An electron in a three-quarter disc with a harmonic potential: Temple and Lehmann bounds

In effective atomic units, H = −½∇² + ½r² acts in the 2D continuum region r < 1.5, 0 < φ < 3π/2, with ψ = 0 at r = 1.5 and ψ = 0 on the flat part of the boundary. The wave function is regular at r = 0. Enclose E, the lowest level with the angular factor sin(2φ/3). Levels are counted within that sector.

Bounds, including intermediate ones, are rounded outwards (lower ones down, upper ones up). Gaps and percentages come from the printed numbers.

If E < ρ ≤ E₂, the second level, then (H − E)(H − ρ) ≥ 0. That gives Temple's E ≥ ⟨H⟩ − variance/(ρ − ⟨H⟩) whenever ⟨H⟩ < ρ. Since ½r² ≥ 0, and the second level without it is at least 9.476, E₂ ≥ 9.476. Rounding down, take ρ = 9.4.

The angular factor is an eigenfunction of the angular Laplacian with eigenvalue −4/9. Put r = 1.5x and write the radial function as r^(2/3) f(x). On 0 < x < 1,
  Hf = [−48x f″ − 112f′ + 243x³ f]/(216x).
The measure is x^(7/3) dx, and f needs f(1) = 0. The first three basis functions are
  f₁ = 1 − x²,  Hf₁ = 40/27 + (9/8)x² − (9/8)x⁴
  f₂ = x² − x⁴,  Hf₂ = −40/27 + (128/27)x² + (9/8)x⁴ − (9/8)x⁶
  f₃ = x⁴ − x⁶,  Hf₃ = −(128/27)x² + (88/9)x⁴ + (9/8)x⁶ − (9/8)x⁸
i, j | ⟨fᵢ, fⱼ⟩ | ⟨fᵢ, Hfⱼ⟩ | ⟨Hfᵢ, Hfⱼ⟩
1, 1 | 27/440 | 5657/29568 | 34279841/40715136
1, 2 | 27/1232 | 499/5712 | ≈0.784933361
2, 2 | 27/2618 | 86899/1256640 | ≈1.19806052
1, 3 | 27/2618 | 8917/179520 | ≈0.746457661
2, 3 | 27/4760 | 103699/2064480 | ≈1.33001351
3, 3 | 27/7820 | 1445407/34157760 | ≈1.64348192

Alone, f₁ has ⟨H⟩ = 28285/9072 ≈ 3.118 and variance 4.000. Subtracting 4.000/6.282 ≈ 0.637 gives E ≥ 2.481.
The 2×2 secular equation ε² − 15.6490ε + 36.6961 ≈ 0 has roots 2.8721 and 12.777 (rounded up), so E ≤ 2.8721. Lehmann's vector, which maximizes the Temple bound, is near
  f = 2f₁ − f₂ = 2 − 3x² + x⁴,
  Hf = 40/9 − (269/108)x² − (27/8)x⁴ + (9/8)x⁶,
with ⟨H⟩ = 609469/211248 ≈ 2.88509 and variance 0.1596. Subtracting 0.1596/6.515 ≈ 0.02450 gives E ≥ 2.8605.
The 3×3 secular equation ε³ − 47.6007ε² + 476.183ε − 996.994 ≈ 0 has roots 2.8647, 10.028 and 34.709 (rounded up), so E ≤ 2.8647. Lehmann's vector is near
  f = 23f₁ − 18f₂ + 5f₃ = 23 − 41x² + 23x⁴ − 5x⁶,
  Hf = 1640/27 − (17963/216)x² + (199/72)x⁴ + (207/8)x⁶ − (45/8)x⁸,
with ⟨H⟩ ≈ 2.86587 and variance 0.009460. Subtracting 0.009460/6.534 ≈ 0.00145 gives E ≥ 2.86442.

More polynomials close the gap, which is given relative to Δ = E₂ − E ≈ 6.98:
functions | Ritz upper | Temple with Ritz's vector | Lehmann lower | gap/Δ | seconds
1 | 3.12 | 2.48 | 2.48 | 0.092 | 0.001
2 | 2.873 | 2.815 | 2.861 | 0.0017 | 0.002
3 | 2.86470 | 2.86299 | 2.86443 | 3.9e-5 | 0.003
4 | 2.8646017 | 2.8645799 | 2.8645961 | 8.0e-7 | 0.004
6 | 2.86460100428 | 2.86460100366 | 2.86460100413 | 2.1e-11 | 0.006

The lower bound that each floor gives, with three functions (the last is min Hψ/ψ for a polynomial with one node):
floor | ρ | Lehmann
potential's minimum | 9.476 | 2.864459
local energy | 9.84 | 2.864591
At ρ = 9.4, raising the lower bound from 2.86443 to 2.86460100413 closes 63% of the 3-function gap.

Local-energy bounds on the same level with ∂ψ/∂r = −σψ at r = 1.5:
σ | lower | upper
0 | 1.0759 | 1.0760
0.7 | 1.5076 | 1.5077
7 | 2.4974 | 2.4975
∞ (ψ = 0) | 2.8646 | 2.8647